A donor in an oblate valley and a magnetic field

The masses along x, y and z are 1, 1 and 0.5. In effective atomic units H = ½(p_x + A_x)² + ½(p_y + A_y)² + p_z² − 1/r, with A = 0.25(−y, x, 0) for a field B = 0.5. Enclose E, the lowest level with L_z = m = −1 and even parity under z → −z, in the 3D continuum.

Bounds are rounded outwards (lower ones down, upper ones up), and each ε up to which W ≥ 0 is proved is rounded down. Gaps and percentages come from the printed numbers.

Without the attraction the spectrum starts at E₀ = 0.25, the lowest Landau level.

Lowering every inverse mass to 1 and dropping the harmonic term leaves a Coulomb level with n = 2, so E ≥ −1/(2·1·2²) − 0.25 ≥ −0.3750. From above, the trial function r e^(−λr) with nℓ = 2p has ⟨H⟩ = 0.6λ² − 0.5λ − 0.25 + 0.1875/λ², and λ = 0.88 gives E ≤ 0.0168.

To prove E ≥ ε, show that H − ε has no negative eigenvalue. For a share t of the kinetic energy, write H − ε = [t(p² + λ²)/2 − 1/r] + W. The bracket is diagonal in the Sturmians, which are Coulomb functions with the common exponent λ and ⟨1/r⟩ = 1. Its entries are tλn − 1, with n = radial nodes + ℓ + 1, so only the first few are negative. W is a sum of squares ‖Xψ‖². Projecting each Xψ on a few Sturmians can only lower it, and leaves a finite matrix (Bazley–Fox).

Take t = 1, λ = 0.21 and ε = −0.2721, so that W = 0.03125(x² + y²) + 0.5p_z² + 0.00005. Drop the last term, which is positive. Let c₁ to c₈ be ψ's coefficients on (nℓ) = 2p, 3p, 4p, 4f, 5p, 5f, 6p, 6f. The bracket is nonnegative on all others, and on these it gives
  −0.58c₁² − 0.37c₂² − 0.16c₃² − 0.16c₄² + 0.05c₅² + 0.05c₆² + 0.26c₇² + 0.26c₈².
Projected on n ≤ 4, the term in x² + y² adds
  40.49(c₁ − (3/2)c₂ + (3√10/10)c₃ − (2√15/15)c₄ − (√5/10)c₅ + (√30/30)c₆)²
  + 70.86(c₂ − (3√10/5)c₃ + (8√15/105)c₄ + (3√5/5)c₅ − 0.5738c₆ − (2√35/35)c₇ + (2√15/35)c₈)²
  + 37.12(c₃ − (25√2/22)c₅ + (2√14/11)c₇)²
  + 42.42(c₄ − (29√2/44)c₆ + (3/11)c₈)²
  + 5.368(c₅ − (2√7/7)c₇)²
  + 24.85(c₆ − (√2/3)c₈)².
The term in p_z² adds
  0.04000(c₁ + (3/8)c₂ − (√10/10)c₃ − (2√15/5)c₄ − (3√5/40)c₅ − (√30/10)c₆)²
  + 0.03938(c₂ − (√5/5)c₅ − (4√30/15)c₆)².
The sum has the diagonal 40.0, 162, 329, 59.3, 231, 86.5, 28.6, 12.4. Eliminating c₈ down to c₁ gives the pivots 12.4, 26.3, 6.58, 20.1, 7.49, 11.9, 6.58, 0.278. With no negative pivots, E ≥ −0.2721.

Now every square is projected on n ≤ N + 1 and ℓ ≤ max ℓ + 1. The upper bound is Rayleigh–Ritz's on n ≤ N, with its own λ, and both are checked in interval arithmetic.
N | max ℓ | functions | λ | t | lower | upper | gap/binding | seconds, given λ
2 | 1 | 1 | 1.2 | 0.28 | −0.099 | 0.018 | 0.38 | 0.03
3 | 2 | 2 | 1.3 | 0.24 | −0.085 | −0.006 | 0.25 | 0.03
4 | 3 | 4 | 1.1 | 0.28 | −0.0661 | −0.050 | 0.052 | 0.03
6 | 5 | 9 | 1.1 | 0.28 | −0.06207 | −0.0593 | 0.0089 | 0.03
8 | 7 | 16 | 1.1 | 0.28 | −0.06145 | −0.06082 | 0.0020 | 0.03
11 | 10 | 30 | 1.5 | 0.19 | −0.061280 | −0.061183 | 3.1e-4 | 0.04
15 | 14 | 56 | 1.5 | 0.19 | −0.0612578 | −0.0612517 | 2.0e-5 | 0.04
21 | 18 | 108 | 2 | 0.12 | −0.06125585 | −0.06125543 | 1.3e-6 | 0.05
29 | 22 | 198 | 2.5 | 0.085 | −0.061255708 | −0.061255675 | 1.1e-7 | 0.1
The binding energy obeys 0.311255675 ≤ E₀ − E ≤ 0.311255708, and relative gaps use its lower end. The earlier lower bounds fall short of the best upper one by 101% (heaviest mass) and 68% (the worked projection).

At N = 15 and ε = −0.0612578, W = 0.405|p_x − ip_y − 0.25i(x − iy)|² + 0.0059375(x² + y²) + 0.905p_z² + 0.0025078. Without the term in |p_x − ip_y − 0.25i(x − iy)|², the bound is −0.18; without x² + y², the bound is −0.100; without p_z², the bound is −0.18.

Keeping only the lowest angular momenta, at N = 15 and the same λ, with t searched afresh:
max ℓ | its weight in ψ at N = 29 (uncertified) | lower | upper
1 | 0.8977 | −0.081 | −0.012
3 | 0.0891 | −0.0641 | −0.0533
5 | 0.0112 | −0.06173 | −0.0597
7 | 0.0016 | −0.061343 | −0.06093
9 | 2.7e-4 | −0.061274 | −0.061185

At N = 15 and λ = 1.5, a small t leaves more Sturmians with tλn < 1, and a large t makes W ≥ 0 fail sooner:
t | 1/(tλ) | W ≥ 0 is proved up to ε = | lower
0.02 | 33.3 | 0.2175 | none found
0.05 | 13.3 | 0.1687 | −0.061334
0.1 | 6.67 | 0.0875 | −0.0612598
0.19 | 3.51 | −0.0588 | −0.0612578
0.38 | 1.75 | −0.3675 | −0.368

The best Ritz function's moments (uncertified), with the first trial's in brackets, are ⟨1/r⟩ ≈ 0.392 (0.440), ⟨x² + y²⟩ ≈ 6.16 (7.75), ⟨z²⟩ ≈ 4.87 (1.94), ⟨p_x² + p_y²⟩ ≈ 0.662 (0.620) and ⟨p_z²⟩ ≈ 0.0576 (0.155).

Other levels, bounded the same way:
sector | level | lower | upper | level − E ≥ | ≤
m = 0, even in z | 1 | −0.32479 | −0.32473 | −0.26354 | −0.26347
m = 0, odd in z | 1 | 0.09965 | 0.09966 | 0.16090 | 0.16092
m = −1, odd in z | 1 | 0.12663 | 0.12664 | 0.18788 | 0.18790

The sector's lowest level of H + gp_z² is concave in g, and its slope is the mean ⟨p_z²⟩. So the chords between lower bounds at ±g and E ≤ −0.061255675 enclose that mean.
g | lower at g | lower at −g | mean ≥ | ≤
0.3 | −0.045935637 | −0.081378088 | 0.051 | 0.068
0.03 | −0.059549812 | −0.063007834 | 0.0568 | 0.0585
0.003 | −0.061083079 | −0.061428799 | 0.05753 | 0.05771